A renormalized lower bound for a spin-½ chain with XIX, XZ and ZX terms

Each site n ∈ ℤ has a spin ½, with Pauli matrices Xₙ, Yₙ, Zₙ, and

H = Σₙ [−XₙXₙ₊₂ + 0.5 (XₙZₙ₊₁ + ZₙXₙ₊₁)].

Bound the ground-state energy per site, e, by consistent marginals that a matrix-product tensor compresses.

Bounds are rounded outwards (lower ones down, upper ones up). Gaps come from the printed numbers.

Take the matrix-product state with A(↑) = [[16, −6], [6, −6]] and A(↓) = [[25, 4], [−4, −12]]. On the entries 11, 12, 22 of a symmetric M, its transfer map M → ΣAMAᵀ is [[881, 8, 52], [−4, −448, −12], [52, 24, 180]], with leading eigenvalue 884.80. Contracting with the left and right fixed points [[0.931, 0.003], [0.003, 0.069]] and [[0.931, −0.003], [−0.003, 0.069]] (shown rounded) gives ⟨XₙXₙ₊₂⟩ = 0.8117, ⟨XₙZₙ₊₁⟩ = −0.4177 and ⟨ZₙXₙ₊₁⟩ = −0.4177, so e ≤ −1.229. Bond dimension χ = 48 gives e ≤ −1.234. The best product state found has −1.2071, which puts the correlation energy at about 0.0269. Gaps to −1.234, in brackets below, are fractions of that.

Minimizing the energy over density matrices of a window whose left and right marginals agree gives e ≥ −1.367 on 3 sites (494%), −1.367 on 4 (494%), −1.286 on 5 (193%), −1.286 on 6 (193%) and −1.260 on 7 (97%), the last in 3 s.

Beyond six sites, keep only ω = (1⊗W⊗1)ρ(1⊗W⊗1)ᵀ, of side 4χ², where W sends the inner spins to the product of their matrices: ↑↑ → [[220, −60], [60, 0]], ↑↓ → [[424, 136], [174, 96]], ↓↑ → [[424, −174], [−136, 96]], ↓↓ → [[609, 52], [−52, 128]], and so on. If R and L multiply in one more spin's matrix on the right and on the left, the next length's ω′ ⪰ 0 has tr_right ω′ = (1⊗R)ω(1⊗R)ᵀ and tr_left ω′ = (L⊗1)ω(L⊗1)ᵀ. The true state meets all these conditions whatever the tensor, so each entry below is a lower bound on e. A column ends when it stalls, closes the gap or grows costly.

sites | side of ρ | the tensor above | a χ = 3 tensor with energy −1.234 | a χ = 4 tensor with energy −1.234
8 | 256 | −1.267 (123%), 0.3 s | −1.261 (100%), 0.9 s | −1.260 (97%), 5 s
12 | 4096 | −1.264 (112%), 0.5 s | −1.254 (74%), 2 s | −1.249 (56%), 17 s
16 | 65536 | −1.263 (108%), 0.7 s | −1.253 (71%), 3 s | −1.248 (52%), 34 s
24 | 2²⁴ | not run | −1.253 (71%), 7 s | −1.248 (52%), 71 s

Compression leaves a gap of 0.014 at best in this table, 1.9 times smaller than the 0.026 of seven full sites. A random χ = 2 tensor gives −1.266 (119%) on 12 sites. Altogether −1.248 ≤ e ≤ −1.234. The lower bound comes from the table's entry for 24 sites and χ = 4, and the upper from the state with χ = 48, by separate certificates that are not printed.

uncertified mean | optimum on 24 sites, χ = 4 | a trial state of large χ
XₙXₙ₊₂ | 0.7875 | 0.7964
XₙZₙ₊₁ | −0.4600 | −0.4381
ZₙXₙ₊₁ | −0.4600 | −0.4381